Stretching zero-point energy of dimethylamine

Consider the 9 bonds of dimethylamine (SMILES CNC), leaving out all other motion: 1 and 2 are C–N (1.449 Å, a = 1.89 Å⁻¹); 3 and 4 are C–H (1.104 Å, a = 1.95 Å⁻¹); 5 and 6 are C–H (1.102 Å, a = 1.94 Å⁻¹); 7 and 8 are C–H (1.115 Å, a = 2.01 Å⁻¹); 9 is N–H (1.019 Å, a = 2.19 Å⁻¹). With Δrᵢ a bond's extension and aᵢ its Morse parameter, let xᵢ = aᵢΔrᵢ ∈ ℝ, pᵢ = −i∂/∂xᵢ and yᵢ = 1 − exp(−xᵢ). Wilson's kinetic matrix and B3LYP/def2-SVP force constants, rounded and without couplings under 0.4%, give symmetric matrices g and f. In cm⁻¹, H = p·gp + y·fy, with

p·gp = 9.32(p₁² + p₂²) + 68.9(p₃² + p₄²) + 68.2(p₅² + p₆²) + 73.3(p₇² + p₈²) + 86p₉² − 3.5(p₁p₂ + p₁p₃ + p₁p₅ + p₂p₄ + p₂p₆) − 4.5(p₁p₇ + p₂p₈) − 3.4(p₁p₉ + p₂p₉ + p₅p₇ + p₆p₈) − 3.1(p₃p₅ + p₄p₆) − 3.2(p₃p₇ + p₄p₈),
y·fy = 38600(y₁² + y₂²) + 34200(y₃² + y₄²) + 35200(y₅² + y₆²) + 29500(y₇² + y₈²) + 36500y₉² + 700y₁y₂ + 2300(y₁y₃ + y₂y₄) + 1700(y₁y₅ + y₂y₆) + 4100(y₁y₇ + y₂y₈) + 410(y₁y₉ + y₂y₉) + 320(y₃y₅ + y₄y₆) + 740(y₃y₇ + y₄y₈) + 570(y₅y₇ + y₆y₈).

Bound its lowest eigenvalue E. All claims are about this model, not about experiment.

Bounds, including any figure marked "at least", are rounded outwards (lower ones down, upper ones up); within lower bounds, ε and d·η/2 are rounded up, and the bonds' energies down. The percentages below come from the printed numbers.

Uncoupled, each bond would be a Morse oscillator with energy √(gᵢᵢfᵢᵢ) − gᵢᵢ/4, in all 2·597.463 + 2·1517.825 + 2·1532.350 + 2·1452.168 + 1750.222 = 11949.834. Since |2gᵢⱼpᵢpⱼ| ≤ ε(gᵢᵢpᵢ² + gⱼⱼpⱼ²) for ε = |gᵢⱼ|/√(gᵢᵢgⱼⱼ), and likewise for f, paying for the cross terms leaves the shares (0.524, 0.524, 0.884, 0.884, 0.882, 0.882, 0.865, 0.865, 0.878) of the gᵢᵢ and (0.867, 0.867, 0.951, 0.951, 0.962, 0.962, 0.918, 0.918, 0.988) of the fᵢᵢ. So E ≥ 2·403.05 + 2·1392.24 + 2·1412.16 + 2·1294.51 + 1631.26 = 10635.18, and with one quantum in bond 1 the next level is at least 11433.96.

Completing a square with any vector field F(x) gives p·gp ≥ div F − F·g⁻¹F. Take F = N(y − η) for a matrix N with diagonal d, so that div F = Σdᵢ(1 − yᵢ), and put η = f⁻¹d/2. What remains is a quadratic form, and

E ≥ tr N − d·η/2 whenever f − Nᵀg⁻¹N ⪰ 0.

For N = diag(446.9, 446.9, 1480.1, 1480.1, 1487.5, 1487.5, 1418.9, 1418.9, 1695.9) that matrix has the pivots 15800, 14800, 2120, 2110, 2050, 2020, 1140, 1050, 1.33, and E ≥ 11362.7 − 116.52. The choice N = √(gf) makes the matrix vanish. Its trace is half the sum of the harmonic frequencies 1068.5, 1291.1, 2927.8, 2927.8, 3057.1, 3057.1, 3116.2, 3116.2, 3544.2, which before their rounding is at least 12053.03. It has d = (589.64, 589.64, 1534.05, 1534.05, 1548.51, 1548.51, 1468.71, 1468.71, 1771.21) and η = (0.00506, 0.00506, 0.0219, 0.0219, 0.0216, 0.0216, 0.0241, 0.0241, 0.0242), whose unrounded values give d·η/2 ≤ 126.77.

From above, take the product of exp(−bᵢ(1 − mᵢ)xᵢ + bᵢyᵢ), with b = (64.36, 64.36, 22.28, 22.28, 22.72, 22.72, 20.06, 20.06, 20.6) and means ⟨y⟩ = m = (0.00519, 0.00519, 0.0219, 0.0219, 0.0216, 0.0216, 0.0241, 0.0241, 0.0242). Its energy is 5913.56 (kinetic) + 5913.49 (variances) + 127.10 (m·fm). Ritz's method multiplies it by polynomials in y. Each distance below is to the best opposite bound, 11926.26 or 11926.40, relative to the anharmonic correction 126.77.

method | bound | distance | time
N diagonal | ≥ 11246.18 | 537% | 40 ms
N on bonds that meet (39 entries) | ≥ 11919.3 | 5.6% | 80 ms
N full (81 entries) | ≥ 11926.26 | 0.11% | 40 ms
degree 0 (1 function) | ≤ 11954.2 | 22% | 70 ms
degree 2 (55 functions) | ≤ 11927.14 | 0.69% | 80 ms
degree 4 (715 functions) | ≤ 11926.42 | 0.13% | 100 ms
degree 6 (5005 functions) | ≤ 11926.40 | 0.11% | 400 ms

Temple's inequality cannot start, since 11433.96 is 492 below the trial energy. So 11926.26 ≤ E ≤ 11926.40 for dimethylamine, and the uncoupled value is too high by at least 23.

Forcing some entries of N to zero, and maximizing its trace again, shows what the 5 kinds of pair with the largest |NᵢⱼNⱼᵢ| are worth; the loss is the fall in the lower bound. Couplings are relative to the geometric mean of the diagonal, and the correlation of the y's is the Ritz state's.

pairs | bonds | in g | in f | correlation | loss
(1,2) | C–N, C–N | −0.188 | 0.009 | −0.101 | 110
(1,7) (2,8) | C–N, C–H | −0.086 | 0.061 | −0.067 | 46
(1,9) (2,9) | C–N, N–H | −0.060 | 0.005 | −0.029 | 81
(3,5) (4,6) | C–H, C–H | −0.023 | 0.005 | −0.013 | 56
(1,5) (2,6) | C–N, C–H | −0.069 | 0.023 | −0.042 | 84

For other masses, recalculate the full N, and the Ritz value at degree 6 with b and m adapted to the new g. A deuteron on bond 3 makes g₃₃ = 37.12 and 11524.39 ≤ E ≤ 11524.52. A deuteron on bond 5 makes g₅₅ = 36.75 and 11520.67 ≤ E ≤ 11520.80. A deuteron on bond 7 makes g₇₇ = 39.54 and 11541.96 ≤ E ≤ 11542.10. A deuteron on bond 9 makes g₉₉ = 45.92 and 11457.74 ≤ E ≤ 11457.88. In this model deuterium therefore prefers bond 9 (N–H), by at least 62 cm⁻¹.

Gaps and ratios use the printed bounds unless stated. Intermediate decimals and uncertified values are each rounded from full precision. The final lower bound is that of the full N, kept to eight decimals.